Anticommutation bounds for Ising bonds with mixed axes on a 12-site fragment of the simple cubic lattice

With Pauli matrices X, Y, Z on 12 sites, H is the sum of
−3XᵢXⱼ on i–j = 5–6, 10–12, 11–12
−3ZᵢZⱼ on i–j = 1–2, 1–3, 4–8, 7–8, 8–9
−YᵢYⱼ on i–j = 2–5, 3–5, 4–5, 5–9, 8–10, 8–11
Bound its lowest eigenvalue E₀.

Bounds, including those on the stars' eigenvalues, are rounded outwards (lower ones down, upper ones up). Percentages come from the printed bounds.

The 14 terms alone give E₀ ≥ −8×3 − 6×1 = −30. If strings P anticommute in pairs, (Σ cP)² = Σ c². Split H into such groups, and add up their minima:
  −3X₅X₆ ≥ −3
  −3X₁₀X₁₂ − Y₈Y₁₀ ≥ −√10
  −3X₁₁X₁₂ − Y₈Y₁₁ ≥ −√10
  −3Z₁Z₂ − Y₂Y₅ ≥ −√10
  −3Z₁Z₃ − Y₃Y₅ ≥ −√10
  −3Z₄Z₈ − Y₄Y₅ ≥ −√10
  −3Z₇Z₈ ≥ −3
  −3Z₈Z₉ − Y₅Y₉ ≥ −√10
So E₀ ≥ −2×3 − 6×√10 ≥ −24.974.

Halving some terms between two groups does better:
  −3X₅X₆ − Y₅Y₉ ≥ −√10
  −3X₁₀X₁₂ − 0.5Y₈Y₁₀ ≥ −√9.25
  −3X₁₁X₁₂ − 0.5Y₈Y₁₁ ≥ −√9.25
  −3Z₁Z₂ − Y₂Y₅ ≥ −√10
  −3Z₁Z₃ − Y₃Y₅ ≥ −√10
  −3Z₄Z₈ − Y₄Y₅ ≥ −√10
  −3Z₇Z₈ − 0.5Y₈Y₁₀ ≥ −√9.25
  −3Z₈Z₉ − 0.5Y₈Y₁₁ ≥ −√9.25
So E₀ ≥ −4×√10 − 4×√9.25 ≥ −24.815.

Or split H into stars, each with half of each of one site's bonds. Their lowest eigenvalues are at least −3 for {1,12}, −1.582 for {2,3,4,9,10,11}, −2.501 for {5}, −1.5 for {6,7} and −4.61 for {8}, so E₀ ≥ −25.603.

From above, take a stabilizer state with X₅X₆ = X₁₀X₁₂ = X₁₁X₁₂ = Z₁Z₂ = Z₁Z₃ = Z₄Z₈ = Z₇Z₈ = Z₈Z₉ = +1. The other 6 terms average 0, as each anticommutes with one of these (Y₂Y₅ with X₅X₆, Y₃Y₅ with X₅X₆, Y₄Y₅ with X₅X₆, Y₅Y₉ with X₅X₆, Y₈Y₁₀ with X₁₀X₁₂, Y₈Y₁₁ with X₁₁X₁₂). So E₀ ≤ −8×3 = −24.

A Lanczos vector on 4096 states certifies E₀ ≤ −24.42240. Relative to that upper bound, the groups are 1.6% off, the stars 4.8% and the stabilizer state 1.7%. A moment bound minimizes ⟨H⟩ requiring only ⟨O†O⟩ ≥ 0, for O in the span of 1 and:
  the 36 single Paulis (19 moments after symmetry): no gain over −30
  the 14 terms, knowing only which anticommute (Lovász): E₀ ≥ −24.744, 1.3% off
  the terms, with their true products (38 moments): E₀ ≥ −24.744, 1.3% off
  + all strings on a site or bond (47 moments): E₀ ≥ −24.463, 0.17% off
  + products of touching terms (130 moments, 0.1 s): E₀ ≥ −24.42249, <0.001% off
  + products of any two terms (273 moments, 0.6 s): E₀ ≥ −24.42241, <0.001% off

Uncertified means of each type of term:
term | Lovász | last relaxation | a ground state
XX | 0.973 | 0.979 | 0.979
ZZ | 0.968 | 0.984 | 0.984
YY | 0.244 | 0.143 | 0.143